Building the Kantorovich potential of five electrons on 11 sites of a body-centred cubic lattice

A finite lattice model has five electrons, at most one per site. With coordinates in units of 1/√3, the sites are A (0,2,0), B (2,2,0), C (1,1,1), D (3,1,1), E (1,3,1), F (3,3,1), G (2,0,2), H (0,2,2), J (2,2,2), K (2,4,2), L (1,1,3). The Coulomb pair energy 60/r is rounded to w = 60, 52, 37, 31, 30, 26 at squared distances r² = 1, 4/3, 8/3, 11/3, 4, 16/3. The mean occupations are ρ = A 0.45, B 0.35, C 0.5, D 0.3, E 0.5, F 0.3, G 0.35, H 0.95, J 0.45, K 0.35, L 0.5. A plan is a mixture of configurations (lists of occupied sites) with these means, and V is the least mean repulsion of any plan. No quantum state with these occupations has less.

The pair energies are
   B  C  D  E  F  G  H  J  K  L
A 52 60 31 60 31 30 52 37 30 31
B    60 60 60 60 37 37 52 37 31
C       52 52 37 60 60 60 31 52
D          37 52 60 31 60 31 37
E             52 31 60 60 60 37
F                31 31 60 60 30
G                   37 52 26 60
H                      52 37 60
J                         52 60
K                            31

Given any potential u on the sites, call a configuration's repulsion minus its sum of u its net energy. If c is the lowest of the 462 net energies, averaging gives V ≥ c + Σ u_i ρ_i. Start from the Fermi–Amaldi potential, 4/5 of Σ_{j≠i} w_ij ρ_j, rounded: u = A 159, B 175, C 194, D 161, E 188, F 159, G 158, H 155, J 197, K 146, L 164. The lowest is ACDKL, with c = 386 − 159 − 194 − 161 − 146 − 164 = −438, so V ≥ −438 + 844.1 = 406.1.

If every lowest configuration has at most k electrons in a set S, but ρ(S) > k, raising u on S by δ gains δ(ρ(S) − k), until a fuller configuration ties. Each step scans many sets for an S with a large gain. It lists the configurations that are lowest, then one that ties with them soonest and its present net energy.
1. S = CHJ has ρ = 1.9 but gets 1 from ACDKL. ACGJK has 2 there, at 438 − 159 − 194 − 158 − 197 − 146 = −416, so δ = 22. Now u = (159, 175, 216, 161, 188, 159, 158, 177, 219, 146, 164), c = −460, V ≥ 425.9.
2. S = HL has ρ = 1.45 but gets at most 1 from ACDKL, ACGJK, ACJKL. BCHKL has 2 there, at 436 − 175 − 216 − 177 − 146 − 164 = −442, so δ = 18. Now u = (159, 175, 216, 161, 188, 159, 158, 195, 219, 146, 182), c = −478, V ≥ 434.
3. S = EH has ρ = 1.45 but gets at most 1 from ACDKL, ACJKL, BCHKL, CDHKL. CEFHL has 2 there, at 471 − 216 − 188 − 159 − 195 − 182 = −469, so δ = 9. Now u = (159, 175, 216, 161, 197, 159, 158, 204, 219, 146, 182), c = −487, V ≥ 438.05.
4. S = ABE has ρ = 1.3 but gets at most 1 from BCHKL, CDHKL, CEFHL. ABGHJ has 2 there, at 438 − 159 − 175 − 158 − 204 − 219 = −477, so δ = 10. Now u = (169, 185, 216, 161, 207, 159, 158, 204, 219, 146, 182), c = −497, V ≥ 441.05.
5. S = ACDEHJK has ρ = 3.5 but gets 3 from ABGHJ, BCHKL, CEFHL. BCHJK has 4 there, at 478 − 185 − 216 − 204 − 219 − 146 = −492, so δ = 5. Now u = (174, 185, 221, 166, 212, 159, 158, 209, 224, 151, 182), c = −512, V ≥ 443.55.
6. S = AEHK has ρ = 2.25 but gets 2 from ABGHJ, BCHJK, BCHKL, CDEHL, CDEKL, CEFHL. ADHJK has 3 there, at 413 − 174 − 166 − 209 − 224 − 151 = −511, so δ = 1. Now u = (175, 185, 221, 166, 213, 159, 158, 210, 224, 152, 182), c = −514, V ≥ 443.8.
7. S = BDEFGHK has ρ = 3.1 but gets 3 from ABGHJ, ADHJK, ADHKL, AGHJK, BCHJK, BCHKL, CDEHL, CDEKL, CEFHL. BEGHJ has 4 there, at 478 − 185 − 213 − 158 − 210 − 224 = −512, so δ = 2. Now u = (175, 187, 221, 168, 215, 161, 160, 212, 224, 154, 182), c = −520, V ≥ 444.
8. S = ABCDEFGHK has ρ = 4.05 but gets 4 from ABGHJ, ADHJK, ADHKL, AGHJK, BCHJK, BCHKL, BEGHJ, CDEHL, CDEKL, CEFHL. CDEHK has 5 there, at 451 − 221 − 168 − 215 − 212 − 154 = −519, so δ = 1. Now u = (176, 188, 222, 169, 216, 162, 161, 213, 224, 155, 182), c = −524, V ≥ 444.05.

The lowest configurations can now be mixed into ρ, and such a plan attains the bound:
probability | configuration | repulsion | sum of u
0.3 | CEFHL | 52 + 37 + 60 + 52 + 52 + 60 + 37 + 31 + 30 + 60 = 471 | 995
0.25 | ABGHJ | 52 + 30 + 52 + 37 + 37 + 37 + 52 + 37 + 52 + 52 = 438 | 962
0.1 | ADHKL | 31 + 52 + 30 + 31 + 31 + 31 + 37 + 37 + 60 + 31 = 371 | 895
0.05 | ADHJK | 31 + 52 + 37 + 30 + 31 + 60 + 31 + 52 + 37 + 52 = 413 | 937
0.05 | AGHJK | 30 + 52 + 37 + 30 + 37 + 52 + 26 + 52 + 37 + 52 = 405 | 929
0.05 | BCHJK | 60 + 37 + 52 + 37 + 60 + 60 + 31 + 52 + 37 + 52 = 478 | 1002
0.05 | BEGHJ | 60 + 37 + 37 + 52 + 31 + 60 + 60 + 37 + 52 + 52 = 478 | 1002
0.05 | CDEHK | 52 + 52 + 60 + 31 + 37 + 31 + 31 + 60 + 60 + 37 = 451 | 975
0.05 | CDEHL | 52 + 52 + 60 + 52 + 37 + 31 + 37 + 60 + 37 + 60 = 478 | 1002
0.05 | CDEKL | 52 + 52 + 31 + 52 + 37 + 31 + 37 + 60 + 37 + 31 = 420 | 944
Hence V = 0.3·471 + 0.25·438 + 0.1·371 + 0.05·413 + 0.05·405 + 0.05·478 + 0.05·478 + 0.05·451 + 0.05·478 + 0.05·420 = 444.05, which is 84.08 below the mean field, Σ_{i<j} w_ij ρ_i ρ_j ≈ 528.13. Relative to that 84.08, the gap was 45% initially, 12% after step 2, 3.6% after step 4, 0.30% after step 6 and 0.059% after step 7.